Temple and Schur bounds for Fe₄ as a butterfly

Sites 1, 2 are Fe³⁺ (s = 5/2); sites 3, 4 are Fe²⁺ (s = 2). H = Σ J Sᵢ·Sⱼ over 5 bonds (model values, cm⁻¹):
J = 50 on 1–2
J = 8 on 1–3
J = 7 on 1–4
J = 6 on 2–3, 2–4
Bound E(S), the lowest energy of total spin S, and find the ground state's spin.

Bounds are rounded outwards (lower ones down, upper ones up), and the squared elements w and the terms of Schur's sum are rounded up. Errors and differences come from the printed numbers.

With S(…) summing spins, H is H₀ = 50 S₁·S₂ + 6 S(1,2)·S(3,4) plus V = 2 S₁·S₃ + S₁·S₄. If S(1,2) and S(3,4) have spins a and b, H₀ has Kambe's levels ε = 22 a(a+1) − 3 b(b+1) + 3 S(S+1) − 437.5. Piece by piece,
  S₁·S(3,4) ≥ −(5/2)×(4 + 1) = −12.5
  S₁·S₃ ≥ −2×(5/2 + 1) = −7
Pairs in several pieces get their full J: 2×1 = 2 on 1–3. So V ≥ −12.5 − 7 = −19.5.

By Weyl, a sector's nth level is at least its nth ε − 19.5; ρ is this bound for n = 2. Its first Kambe state has ⟨H⟩ = η ≥ E, where each bond of V adds J × projection factors × the dot product of the groups it joins. V's squared elements w to other states follow from 6j symbols, and only nonzero ones are listed. Temple gives E ≥ η − Σw/(ρ − η) if η < ρ. The Schur complement gives E ≥ L if L < ρ and Σ w/(ε − 19.5 − L) ≤ η − L.

S = 0, 5 multiplets: (a, b) = (0, 0) at ε = −437.5, (1, 1) at −399.5, (2, 2) at −323.5, (3, 3) at −209.5, …
  η = −437.5 + 0 + 0 = −437.5, and ρ = −419.
  To (1, 1) at −399.5: w = (2 − 1)²×35/2 = 17.5
  Temple: E ≥ −437.5 − 17.5/18.5 ≥ −438.446.
  Schur: L = −438.402 works, as 17.5/19.402 ≤ 0.902 ≤ 0.902.

S = 1, 13 multiplets: (a, b) = (0, 1) at ε = −437.5, (1, 2) at −405.5, (1, 1) at −393.5, (1, 0) at −387.5, …
  η = −437.5 + 0 + 0 = −437.5, and ρ = −425.
  To (1, 2) at −405.5: w = (2 − 1)²×245/24 < 10.21
  To (1, 1) at −393.5: w = (2 + 1)²×35/24 = 13.125
  To (1, 0) at −387.5: w = (2 − 1)²×35/6 < 5.834
  Temple: E ≥ −437.5 − 29.169/12.5 ≥ −439.834.
  Schur: L = −438.923 works, as 10.21/13.923 + 13.125/25.923 + 5.834/31.923 ≤ 0.7334 + 0.5064 + 0.1828 = 1.4226 ≤ 1.423.

S = 2, 18 multiplets: (a, b) = (0, 2) at ε = −437.5, (1, 3) at −411.5, (1, 2) at −393.5, (1, 1) at −381.5, …
  η = −437.5 + 0 + 0 = −437.5, and ρ = −431.
  To (1, 3) at −411.5: w = (2 − 1)²×7 = 7
  To (1, 2) at −393.5: w = (2 + 1)²×35/8 = 39.375
  To (1, 1) at −381.5: w = (2 − 1)²×49/8 = 6.125
  Temple: E ≥ −437.5 − 52.5/6.5 ≥ −445.577.
  Schur: L = −439.907 works, as 7/8.907 + 39.375/26.907 + 6.125/38.907 ≤ 0.7859 + 1.4634 + 0.1575 = 2.4068 ≤ 2.407.

S = 3, 20 multiplets: (a, b) = (0, 3) at ε = −437.5, (1, 4) at −417.5, (1, 3) at −393.5, (1, 2) at −375.5, …
  η = −437.5 + 0 + 0 = −437.5, and ρ = −437.
  To (1, 4) at −417.5: w = (2 − 1)²×15/4 = 3.75
  To (1, 3) at −393.5: w = (2 + 1)²×35/4 = 78.75
  To (1, 2) at −375.5: w = (2 − 1)²×5 = 5
  Temple: E ≥ −437.5 − 87.5/0.5 ≥ −612.500, worse than Weyl's −457.
  Schur: L = −441.272 works, as 3.75/4.272 + 78.75/28.272 + 5/46.272 ≤ 0.8779 + 2.7855 + 0.1081 = 3.7715 ≤ 3.772.

Diagonalization certifies −437.97461 ≤ E(0) ≤ −437.97460. Errors from that upper end, relative to η − E ≈ −437.5 + 437.9746 = 0.4746, with Schur and Ritz keeping the lowest Kambe states exactly:
  Weyl: ≥ −457 (4009%)
  Temple: ≥ −438.446 (99.3%)
  1 state: ≥ −438.402 (90%), ≤ −437.5 (100%)
  2 states: ≥ −437.97481 (0.044%), ≤ −437.9733 (0.27%)
  3 states: ≥ −437.97461 (<0.01%), ≤ −437.97460 (<0.01%)

For other spins Weyl gives E(4) ≥ −457 from (0, 4), E(5) ≥ −383 from (1, 4), E(6) ≥ −259 from (2, 4), and no less for the rest. Schur improves that to E(4) ≥ −442.07. That leaves S = 0, 1, 2, 3 and 4 open. With every sector diagonalized, E(4) ≤ −440.4327 and any other spin has E ≥ −439.5367, so 4 is lowest, by at least 0.896 cm⁻¹.